Energy bounds for the spin-1 Heisenberg–XX chain with bonds from the substitution A → AB, B → BBA

An infinite chain has spins Sₙ of length 1 (ħ = 1). A bond of type A adds Sₙ·Sₙ₊₁ to H, and one of type B adds 0.25 (SˣₙSˣₙ₊₁ + SʸₙSʸₙ₊₁). The letters are those of the infinite word that A → AB, B → BBA generates. Bound the ground-state energy per site, e.

Bounds are rounded outwards (lower ones down, upper ones up). Gaps come from the printed bounds.

The word begins ABBBABBABBAABBBABBAABBBA. The letter counts transform by [[1, 1], [1, 2]], with leading eigenvalue (3 + √5)/2, so A and B have frequencies (3 − √5)/2 and (−1 + √5)/2. Counting longer words in the substituted ones gives theirs likewise. Share each term equally among the windows of three spins that hold it. H is the sum of the windows' operators, so e is at least the mean of their lowest levels.

bonds | frequency | operator | lowest level
AA | (5 − 2√5)/5 | 0.5 S₁·S₂ + 0.5 S₂·S₃ | −1.5
AB | (5 − √5)/10 | 0.5 S₁·S₂ + 0.125 (Sˣ₂Sˣ₃ + Sʸ₂Sʸ₃) | −1.03879
BA | (5 − √5)/10 | 0.125 (Sˣ₁Sˣ₂ + Sʸ₁Sʸ₂) + 0.5 S₂·S₃ | −1.03879
BB | (−5 + 3√5)/5 | 0.125 (Sˣ₁Sˣ₂ + Sʸ₁Sʸ₂) + 0.125 (Sˣ₂Sˣ₃ + Sʸ₂Sʸ₃) | −√6/8 ≈ −0.30619

So e ≥ −0.8372.

On four spins equal shares give −0.8212. Shares may depend on the word, if they still add up along the chain. These optimized and rounded ones do better:

bonds | frequency | operator | lowest level
AAB | (5 − 2√5)/5 | 0.4 S₁·S₂ + 0.5 S₂·S₃ + 0.15 (Sˣ₃Sˣ₄ + Sʸ₃Sʸ₄) | −1.5115
ABA | (25 − 11√5)/10 | 0.1 S₁·S₂ − 0.04 (Sˣ₂Sˣ₃ + Sʸ₂Sʸ₃) + 0.1 S₃·S₄ | −0.4070
ABB | −2 + √5 | 0.1 S₁·S₂ + 0.08 (Sˣ₂Sˣ₃ + Sʸ₂Sʸ₃) + 0.03 (Sˣ₃Sˣ₄ + Sʸ₃Sʸ₄) | −0.2867
BAA | (5 − 2√5)/5 | 0.14 (Sˣ₁Sˣ₂ + Sʸ₁Sʸ₂) + 0.5 S₂·S₃ + 0.4 S₃·S₄ | −1.5006
BAB | (−5 + 3√5)/10 | 0.14 (Sˣ₁Sˣ₂ + Sʸ₁Sʸ₂) + 0.8 S₂·S₃ + 0.15 (Sˣ₃Sˣ₄ + Sʸ₃Sʸ₄) | −1.6965
BBA | −2 + √5 | 0.02 (Sˣ₁Sˣ₂ + Sʸ₁Sʸ₂) + 0.08 (Sˣ₂Sˣ₃ + Sʸ₂Sʸ₃) + 0.1 S₃·S₄ | −0.2742
BBB | (5 − 2√5)/5 | 0.02 (Sˣ₁Sˣ₂ + Sʸ₁Sʸ₂) + 0.2 (Sˣ₂Sˣ₃ + Sʸ₂Sʸ₃) + 0.03 (Sˣ₃Sˣ₄ + Sʸ₃Sʸ₄) | −0.3088

So e ≥ −0.7893.

On five spins equal shares give −0.8021. These optimized and rounded ones do better:

bonds | frequency | operator | lowest level
AABA | (25 − 11√5)/10 | 0.35 S₁·S₂ + 0.4 S₂·S₃ + 0.05 (Sˣ₃Sˣ₄ + Sʸ₃Sʸ₄) + 0.1 S₄·S₅ | −1.3426
AABB | (−15 + 7√5)/10 | 0.35 S₁·S₂ + 0.4 S₂·S₃ + 0.2 (Sˣ₃Sˣ₄ + Sʸ₃Sʸ₄) + 0.05 (Sˣ₄Sˣ₅ + Sʸ₄Sʸ₅) | −1.3848
ABAB | (25 − 11√5)/10 | 0.05 (Sˣ₂Sˣ₃ + Sʸ₂Sʸ₃) + 0.3 S₃·S₄ + 0.05 (Sˣ₄Sˣ₅ + Sʸ₄Sʸ₅) | −0.6310
ABBA | (−15 + 7√5)/5 | 0 | 0
ABBB | (5 − 2√5)/5 | 0 | 0
BAAB | (5 − 2√5)/5 | 0.15 (Sˣ₁Sˣ₂ + Sʸ₁Sʸ₂) + 0.5 S₂·S₃ + 0.5 S₃·S₄ + 0.05 (Sˣ₄Sˣ₅ + Sʸ₄Sʸ₅) | −1.6969
BABB | (−5 + 3√5)/10 | 0.1 (Sˣ₁Sˣ₂ + Sʸ₁Sʸ₂) + 0.6 S₂·S₃ + 0.2 (Sˣ₃Sˣ₄ + Sʸ₃Sʸ₄) + 0.05 (Sˣ₄Sˣ₅ + Sʸ₄Sʸ₅) | −1.3823
BBAA | (5 − 2√5)/5 | 0.05 (Sˣ₂Sˣ₃ + Sʸ₂Sʸ₃) + 0.15 S₃·S₄ + 0.1 S₄·S₅ | −0.4294
BBAB | (−15 + 7√5)/5 | 0.1 (Sˣ₂Sˣ₃ + Sʸ₂Sʸ₃) + 0.4 S₃·S₄ + 0.05 (Sˣ₄Sˣ₅ + Sʸ₄Sʸ₅) | −0.8519
BBBA | (5 − 2√5)/5 | 0.2 (Sˣ₂Sˣ₃ + Sʸ₂Sʸ₃) + 0.05 (Sˣ₃Sˣ₄ + Sʸ₃Sʸ₄) | −0.3148

So e ≥ −0.7750.

From above, cut the chain into blocks in symmetrized ground states, so that cut bonds average to zero. For example, open blocks have ground energies −2.000 for A, −0.354 for B, −3.274 for AAB, −4.028 for ABA, −2.408 for ABB, −2.216 for BAB and −0.894 for BBB. Optimized cuts give e ≤ −0.621 for blocks of up to 2 spins, −0.729 for 4, −0.740 for 6, −0.746 for 8 and −0.748 for 10. With up to six, the main blocks are BAABB (30% of the spins), ABBAA (24%) and ABBA (17%). After 7 substitutions A and B become blocks of 610 and 987 spins that tile the chain with the frequencies of A and B. On them, matrix-product states of bond dimension 16 have energies of at most −462.84 and −747.23, so the mean energy over the mean length gives e ≤ −0.7575.

In the optimized lower bounds below, each window may pass to the next any operator on their common spins, which can beat the shares printed above. A gap is the distance to −0.7575, as a fraction of |e| ≈ 0.7575.

spins | words | equal shares | gap | optimized | gap | time
3 | 4 | −0.8372 | 11% | −0.830 | 9.6% | 0.2 s
4 | 7 | −0.8212 | 8.4% | −0.785 | 3.6% | 1 s
5 | 10 | −0.8021 | 5.9% | −0.7675 | 1.3% | 14 s

Hence −0.7675 ≤ e ≤ −0.7575. The lower bound comes from the optimized windows of five spins in this table, by a separate certificate that is not printed.